A Landau-level droplet of six spin-polarized fermions at L = 29 with Coulomb repulsion: bounds from smaller clusters

Six spin-polarized fermions in the plane are restricted to one Landau level, with orbitals of angular momentum 0, 1, 2, … and total angular momentum L = 29, which leaves 90 states. A pair of relative angular momentum m (odd) has the energy V_m = (2m − 1)!!/(2m)!!, which is 1/r in the lowest level, scaled. Bound the least interaction energy E.

Bounds are rounded outwards (lower ones down, upper ones up), the certificate's constant down, and the first term of each S(x) up. Gaps come from the printed numbers.

The energy is Σ V_m n_m, where n_m ≥ 0 is the mean number of pairs with that m, so conditions on the n_m bound it from below. The m of the 15 pairs sum to 6/2 times the part of L that isn't in the centre of mass, so Σ m n_m ≤ 6·29/2 = 87, a mean m ≤ 29/5. The optimum, on the convex hull of V_m, is n₅ = 9 and n₇ = 6, with V₅ = 63/256 and V₇ = 429/2048, so E ≥ 9·(63/256) + 6·(429/2048) → 3.47.

The guiding-centre structure factor at wave number √x is a mean square. Averaged over directions, that says S(x) = 3 exp(x/2) + Σ n_m L_m(x) ≥ 0, with Laguerre's L_m. With the first term rounded up, that optimum has S(0.6) ≈ 4.05 + 9·(−0.534) + 6·(−0.504) ≈ −3.8. Imposing it at 19 points up to x = 5 gives 3.87, at n₃ ≈ 9.03, n₉ ≈ 2.87 and n₁₁ ≈ 3.10 (rounded afterwards). The rounded certificate is V_m ≥ 0.4065 − 0.0204 m + 0.111 L_m(0.6) for m = 1, 3, …, 29, so E ≥ 15·0.4065 − 0.0204·87 − 0.111·4.05 ≥ 3.87.

Clusters give another bound. Let e_k(M) be the least energy of k particles with angular momentum M. Any k of the six have the same energy per pair as the whole, and a mean internal M ≤ 29(k − 1)/5, so the lower convex hull of e_k over all M ≤ 29 bounds that energy. Only M near the mean are listed, but the hull also takes in the others, bounded by diagonalization or by the hull for k − 1.
k = 3, mean M ≤ 58/5: for M = 7 to 16, e₃ ≥ 1.0056, 0.9651, 0.8085, 0.8085, 0.7785, 0.6986, 0.6986, 0.6823, 0.6234, 0.6234. The hull rests on M = 9 and 12, so E ≥ (15/3)·[(2/15)·0.8085 + (13/15)·0.6986] ≥ 3.56.
k = 4, mean M ≤ 87/5: for M = 13 to 22, e₄ ≥ 1.8523, 1.6933, 1.6933, 1.6519, 1.6131, 1.4733, 1.4733, 1.4423, 1.4038, 1.3289. The hull rests on M = 14 and 18, so E ≥ (15/6)·[(3/20)·1.6933 + (17/20)·1.4733] ≥ 3.76.
k = 5, mean M ≤ 116/5: for M = 19 to 28, e₅ ≥ 3.0052, 2.8624, 2.8624, 2.7417, 2.7221, 2.6774, 2.5357, 2.5227, 2.4924, 2.4533. The hull rests on M = 20 and 25, so E ≥ (15/10)·[(9/25)·2.8624 + (16/25)·2.5357] ≥ 3.97.

From above, the best single configuration, in the orbitals 2, 3, 4, 5, 6, 9, has n₁, n₃, …, n₁₅ ≈ 3.54, 2.55, 2.69, 2.52, 1.84, 1.08, 0.48, 0.31 and, from all its unrounded n_m, E ≤ 4.40. Diagonalization gives 2.27, 4.29, 2.49, 1.83, 1.54, 1.12, 0.89, 0.48 and E ≤ 4.17.
bound | largest matrix | E ≥ | gap/4.17 | time
pairs | 1 | 3.47 | 17% | –
pairs and S(x) | 1 | 3.87 | 7.2% | 5 ms
k = 3 | 21 | 3.56 | 15% | 20 ms
k = 4 | 94 | 3.76 | 9.8% | 30 ms
k = 5 | 164 | 3.97 | 4.8% | 50 ms

For L = 26 to 31, the best of these methods, rerun at each L, put E in [4.21, 4.41], [4.13, 4.29], [4.05, 4.29], [3.97, 4.17], [3.90, 4.03], [3.82, 4.03].